The one-dimensional soft-Coulomb model of [He–H–H–H]⁺

Four electrons on a continuous line repel by w(r) = 1/√(r² + 1), in atomic units. Fixed nuclei of charges 2, 1, 1 and 1 at x = −4.75, −0.75, 0.75 and 4.75 attract each with v(x) = −2/√((x + 4.75)² + 1) − 1/√((x + 0.75)² + 1) − 1/√((x − 0.75)² + 1) − 1/√((x − 4.75)² + 1). E is the lowest singlet, and E′ the second singlet. Nuclear repulsion is not included.

Bounds, including those on v, orbital energies and Onsager's cost, are rounded outwards (lower ones down, upper ones up). Gaps and the percentage recovered come from the printed numbers.

Cutting the line at ±14 with Neumann conditions can only lower E, and v ≥ −0.412 outside. With one, two, three or four electrons out there, their repulsion dropped and the rest bounded as below, the energy is at least −4.931 − 0.412 = −5.343, −3.793 − 2 × 0.412 = −4.617, −2.054 − 3 × 0.412 = −3.290 or −4 × 0.412 = −1.648. So a lower bound for |x| < 14 holds on the whole line, up to −5.343.

At the nuclei, v(−4.75) = −2 − 1/√17 − 1/√31.25 − 1/√91.25 = −2.526, v(−0.75) = −2/√17 − 1 − 1/√3.25 − 1/√31.25 = −2.219, v(0.75) = −2/√31.25 − 1/√3.25 − 1 − 1/√17 = −2.155 and v(4.75) = −2/√91.25 − 1/√31.25 − 1/√17 − 1 = −1.631. Inside the cuts, orbitals 1 to 5 have energies of at least −2.054, −1.971, −1.547, −1.359, −1.207. Dropping w gives E ≥ −2 × 2.054 − 2 × 1.971 = −8.050.

Onsager: w is positive definite, so the four electrons with countercharges 1.4, 0.7, 0.8 and 0.6 at −4.75, −0.75, 0.75 and 4.75 have energy ≥ 0, self-terms included. In place of their repulsion, v becomes −0.6/√((x + 4.75)² + 1) − 0.3/√((x + 0.75)² + 1) − 0.2/√((x − 0.75)² + 1) − 0.4/√((x − 4.75)² + 1), at a cost of ½(4 + 1.4² + 0.7² + 0.8² + 0.6²)w(0) + 0.56w(1.5) + 1.46w(4) + 1.54w(5.5) + 0.84w(9.5) ≤ 4.754. The new levels inside the cuts give E ≥ −2 × 0.557 − 2 × 0.469 − 4.754 = −6.806, recovering 56% of w's effect (about 2.24).

A preliminary trial state gives E ≤ −5.79. Bazley's inequality w ≥ P[P(w + c)⁻¹P]⁻¹P − c holds for any projection P and shift c > 0. If P keeps the orbital products with energy under the cutoff −5.79 + 6c, all others stay at or above −5.79, and a finite matrix gives the bound. Projected singly, the pairs in the orbitals (1,1,2,2), even or odd under exchange, would trade means for harmonic means:
pair | number | ⟨w⟩ | 1/⟨1/(w + 0.02)⟩ − 0.02
(1,1) even | 1 | 0.591 | 0.441
(1,2) odd | 3 | 0.397 − 0.149 ≈ 0.248 | 0.226
(1,2) even | 1 | 0.397 + 0.149 ≈ 0.546 | 0.383
(2,2) even | 1 | 0.557 | 0.386
First order is about −8.050 + 0.591 + 3 × 0.248 + 0.546 + 0.557 ≈ −5.612. The cutoff −5.67 keeps 163 singlets and gives −5.825. The best trial state's main configurations in the first eight orbitals have these uncertified weights.
orbitals | energy | in that matrix's lowest state | in the best trial state
(1,1,2,4) | −2 × 2.054 − 1.971 − 1.359 = −7.438 | 0.3654 | 0.3698
(1,1,2,2) | −2 × 2.054 − 2 × 1.971 = −8.050 | 0.3621 | 0.3537
(1,1,2,3) | −2 × 2.054 − 1.971 − 1.547 = −7.626 | 0.1432 | 0.1445
(1,1,2,5) | −2 × 2.054 − 1.971 − 1.207 = −7.286 | 0.0393 | 0.0397
(1,2,2,3) | −2.054 − 2 × 1.971 − 1.547 = −7.543 | 0.0287 | 0.0257
(1,2,2,5) | −2.054 − 2 × 1.971 − 1.207 = −7.203 | 0.0106 | 0.0096
(1,2,2,4) | −2.054 − 2 × 1.971 − 1.359 = −7.355 | 0.0102 | 0.0086
all others | – | 0.0405 | 0.0484

Rayleigh–Ritz with walls at ±14 gives upper bounds, and gaps are relative to w's effect, 2.24.
c | cutoff | Neumann states | lower | upper | gap | time
0.02 | −5.67 | 163 | −5.825 | −5.806 | 0.85% | 80 ms
0.15 | −4.89 | 495 | −5.8163 | −5.8094 | 0.31% | 0.18 s
0.3 | −3.99 | 1360 | −5.8132 | −5.8103 | 0.13% | 1.1 s
With fewer states, Neumann cuts at ±6 give −6.055 inside but only −7.253 outside, and walls there give −5.482. Neumann cuts at ±9 give −5.818 inside and −5.683 outside, and walls there give −5.808. Altogether −5.8132 ≤ E ≤ −5.8103.

The same method encloses the other state.
state | bound without w (inside the cuts) | main orbitals and weight | lower | upper | minus E
second singlet | −7.626 | (1,1,2,2), 44% | −5.6927 | −5.6897 | [0.1176, 0.1235]

Moving the four nuclei gives:
spacings | nuclear repulsion | that plus E | E′ − E
3, 0.5, 3 | w(0.5) + 3w(3) + 3w(3.5) + 2w(6.5) = 2.9714 | [−3.6911, −3.6860] | [0.2167, 0.2272]
3.5, 1, 3.5 | w(1) + 3w(3.5) + 3w(4.5) + 2w(8) = 2.4301 | [−3.7616, −3.7566] | [0.1530, 0.1628]
4, 1.5, 4 | w(1.5) + 3w(4) + 3w(5.5) + 2w(9.5) = 2.02833 | [−3.7849, −3.7819] | [0.1176, 0.1235]
4.5, 2, 4.5 | w(2) + 3w(4.5) + 3w(6.5) + 2w(11) = 1.7352 | [−3.7786, −3.7713] | [0.0908, 0.1055]
5.5, 3, 5.5 | w(3) + 3w(5.5) + 3w(8.5) + 2w(14) = 1.3459 | [−3.732, −3.718] | [0.078, 0.103]
So along this path the total has a local minimum between (3.5, 1, 3.5) and (4.5, 2, 4.5).